The low levels of He₄H⁸⁺ as an uneven chain

Nuclei 1–5, of charges 2, 2, 1, 2, 2, are fixed on the z axis at 0, 1, 1.5, 2 and 3. An electron in ℝ³, at distances r₁, …, r₅ from them, has H = −½Δ − 2/r₁ − 2/r₂ − 1/r₃ − 2/r₄ − 2/r₅ in atomic units. Which levels lie below −4.5, and in what order?

Bounds are rounded outwards (lower ones down, upper ones up). Gaps come from the printed bounds.

The point group D∞h makes the sites within {1,5} and {2,4} equivalent. Sectors with axial angular momentum 0, 1, 2 are σ, π, δ, and g or u is the parity; πu and πg are 2-fold. The second level of σg is called 2σg. One s orbital on each of the 5 sites spans 3×σg and 2×σu, and the 15 p orbitals span 2×σg, 3×σu, 3×πu and 2×πg.

The table gives the distances Rᵢⱼ and, from their unrounded values, the potential of the other charges Zⱼ and ⟨H⟩ (rounded up) in each nucleus's own 1s orbital.
site | to 1 | to 2 | to 3 | to 4 | to 5 | Σ Zⱼ/Rᵢⱼ | 1s energy
1 | 0 | 1 | 1.5 | 2 | 3 | 4.33 | −6.21
2 | 1 | 0 | 0.5 | 1 | 2 | 7.00 | −8.23
3 | 1.5 | 0.5 | 0 | 0.5 | 1.5 | 10.7 | −6.42

By Birman–Schwinger, the levels below −(3)²/2 are as many as the eigenvalues above 3 of Σ ZᵢPᵢₙ/n, where Zᵢ is site i's charge and Pᵢₙ projects on its shell n of Sturmians (hydrogen orbitals with exponent 3) in the inner product of −½Δ + 4.5. Past shell N, replacing 1/n by 0 can only lower that count, and by 1/(N+1) only raise it. The larger count is finite once 9/(N+1) < 3, from N = 3 on. Interval arithmetic gives these numbers of levels in each sector, and of states in all:
N | σg | σu | πu | others | states | time
2 | ≥1 | ≥1 | ≥0 | ≥0 | ≥2 | 10 ms
3 | 1–4 | 1–2 | 0–1 | 0–1 | 2–10 | 30 ms
4 | 2 | 1–2 | 0–1 | 0 | 3–6 | 50 ms
6 | 2 | 1–2 | 1 | 0 | 5–6 | 0.1 s
8 | 2 | 2 | 1 | 0 | 6 | 90 ms
Once angular momentum 3 has no level, the centrifugal term empties all higher ones. So exactly 6 states, not counting spin, lie below −4.5.

Moving the exponent from 3 until a count changes encloses each level E.
level | N=4 (60 ms) | N=8 (90 ms) | N=20 (1.4 s) | functions | last gap/(−E)
1σg | [−9.54, −8.42] | [−9.302, −9.211] | [−9.2763, −9.2703] | 530 | 0.06%
2σg | [−6.70, −4.61] | [−6.05, −5.79] | [−5.968, −5.951] | 530 | 0.3%
1σu | [−7.84, −6.18] | [−7.41, −7.25] | [−7.364, −7.353] | 520 | 0.1%
2σu | [−5.98, −3.26] | [−5.03, −4.59] | [−4.907, −4.882] | 520 | 0.5%
1πu | [−5.13, −4.46] | [−5.009, −4.981] | [−5.00339, −5.00298] | 480 | 0.008%
Of 8 pairs of levels in different sectors, these columns order 4, 7 and 8. N = 20 proves 1σg < 1σu < 2σg < 1πu < 2σu.

The first excitation, to 1σu, costs between 1.90 and 1.93.

With all lengths times 2, N = 20 gives 1σg in [−5.839, −5.823], 1σu in [−5.233, −5.205], 2σg in [−4.272, −4.227], 1πu in [−3.40952, −3.40857] and 2σu in [−4.179, −4.122]. So on the way 1πu crosses 2σu.